Replacing the long-range repulsion in an 11-dot piece of the triangular lattice by a short-range lower bound

The dots, with one orbital each, lie on a triangular grid:

   1       2   3
 4   5   6       7   8
       9  10      11

The 14 nearest-neighbour bonds are 2–3, 4–5–6, 7–8, 9–10, 1–4, 1–5, 2–6, 3–7, 5–9, 6–9, 6–10, 7–11 and 8–11. The Hamiltonian is H = −t Σ hᵢⱼ + U Σ nᵢ↑nᵢ↓ + Σ Vᵢⱼnᵢnⱼ, where hᵢⱼ = Σσ (c†ᵢσ cⱼσ + h.c.) hops along a bond. Here t = 1 and U = 4, so energies are in units of t. The last sum has each pair of dots once. At r spacings apart, Vᵢⱼ is 1.6/r rounded to 0.01.

E₀ is the lowest energy of this finite extended Hubbard model with four electrons. How much of the repulsion can a short-range model keep, while staying below it as an operator?

Bounds are rounded outwards (lower ones down, upper ones up), and the uniform repulsion W is rounded down. Errors come from the printed numbers.

Up to one-body terms the repulsion is ½Σᵢⱼ Vᵢⱼnᵢnⱼ, with Vᵢᵢ = U. Some of its rows are:
dot 1: 4.00, 0.80, 0.53, 1.60, 1.60, 0.92, 0.44, 0.35, 0.80, 0.60, 0.37
dot 2: 0.80, 4.00, 1.60, 0.60, 0.92, 1.60, 0.92, 0.60, 0.80, 0.92, 0.60
dot 3: 0.53, 1.60, 4.00, 0.44, 0.60, 0.92, 1.60, 0.92, 0.60, 0.80, 0.80
dot 4: 1.60, 0.60, 0.44, 4.00, 1.60, 0.80, 0.40, 0.32, 0.92, 0.60, 0.35
dot 5: 1.60, 0.92, 0.60, 1.60, 4.00, 1.60, 0.53, 0.40, 1.60, 0.92, 0.44
dot 6: 0.92, 1.60, 0.92, 0.80, 1.60, 4.00, 0.80, 0.53, 1.60, 1.60, 0.60

Put xᵢ = nᵢ − ρᵢ, with ρ = (0.31, 0.17, 0.35, 0.32, 0.47, 0.35, 0.53, 0.5, 0.35, 0.18, 0.47) rounded from the density of H's numerical ground state, so that Σxᵢ = 0; all eigenvalues below are on such neutral vectors. If V − W is positive semidefinite on them, dropping ½x·(V − W)x can only lower the energy. This is Onsager's argument, and it leaves the repulsion W and a one-body potential. The simpler model's ground state, tried in the full H, also gives an upper bound. A uniform on-site W can be as large as V's least eigenvalue, 1.827, whose charge pattern is (0.14, −0.39, 0.28, 0.13, −0.50, 0.58, −0.18, 0.004, 0.13, −0.30, 0.10). With W = 1.82, the dropped term's mean in H's numerical ground state is spread over V's eigenvectors as follows.

eigenvalue v | ⟨x²⟩ along it | ½(v − 1.82)⟨x²⟩
1.827 | 0.3278 | 0.001
1.959 | 0.3736 | 0.026
2.202 | 0.3659 | 0.070
2.366 | 0.3727 | 0.102
2.375 | 0.3548 | 0.098
2.585 | 0.2938 | 0.112
2.738 | 0.2866 | 0.132
3.999 | 0.1913 | 0.208
4.525 | 0.1681 | 0.227
6.488 | 0.0437 | 0.102

A small semidefinite program then chooses, for each of three ranges, a W that is positive semidefinite on neutral vectors and makes that mean nearly least, and V − W ⪰ 0 is checked exactly after rounding. The longest-ranged W is not shown. The table has each entry where some W isn't 0.

dot or pair | V | W on-site | W up to one bond
1 | 4.00 | 2.24 | 3.13
2 | 4.00 | 1.59 | 2.71
3 | 4.00 | 1.94 | 2.61
4 | 4.00 | 2.43 | 3.16
5 | 4.00 | 1.73 | 2.81
6 | 4.00 | 1.79 | 2.72
7 | 4.00 | 1.94 | 2.77
8 | 4.00 | 2.45 | 3.23
9 | 4.00 | 2.15 | 2.87
10 | 4.00 | 1.71 | 2.65
11 | 4.00 | 2.21 | 3.24
1–4 | 1.60 | 0 | 0.87
1–5 | 1.60 | 0 | 0.68
2–3 | 1.60 | 0 | 0.49
2–6 | 1.60 | 0 | 0.39
3–7 | 1.60 | 0 | 0.37
4–5 | 1.60 | 0 | 0.69
5–6 | 1.60 | 0 | 0.49
5–9 | 1.60 | 0 | 0.51
6–9 | 1.60 | 0 | 0.59
6–10 | 1.60 | 0 | 0.56
7–8 | 1.60 | 0 | 0.68
7–11 | 1.60 | 0 | 0.70
8–11 | 1.60 | 0 | 0.93
9–10 | 1.60 | 0 | 0.63

Each interacting model's energy is certified by Cholesky factorization in every spin sector, in about 0.9 s. The best determinant found, which breaks spin symmetry with |n↑ − n↓| up to 0.26, gives −4.193, which is 0.369 above the last row's upper bound. Errors are measured from that bound, as shares of this correlation energy.

W | largest eigenvalue of V − W | dropped term's mean in H's state | Σ⟨nᵢ↑nᵢ↓⟩ in the simpler model | E₀ ≥ | E₀ ≤ | lower bound's error
none (Hartree) | 6.49 | 3.607 | 0.47 | −8.731 | −2.245 | 1130%
uniform on-site | 4.67 | 1.078 | 0.22 | −5.756 | −4.352 | 324%
on-site | 4.37 | 0.774 | 0.21 | −5.455 | −4.358 | 242%
up to one bond | 2.00 | 0.230 | 0.19 | −4.805 | −4.547 | 66%
up to two bonds | 0.54 | 0.117 | 0.19 | −4.681 | −4.560 | 32%
all of V | 0.00 | 0.000 | 0.19 | −4.563 | −4.562 | –

Cutting V off in the fluctuations x, while keeping the one-body potential, isn't safe. Taking U alone or U and the bonds' Vᵢⱼ as W leaves least eigenvalues of −2.17 and −2.39 in V − W, and gives energies of about −2.682 and −4.326, both above E₀.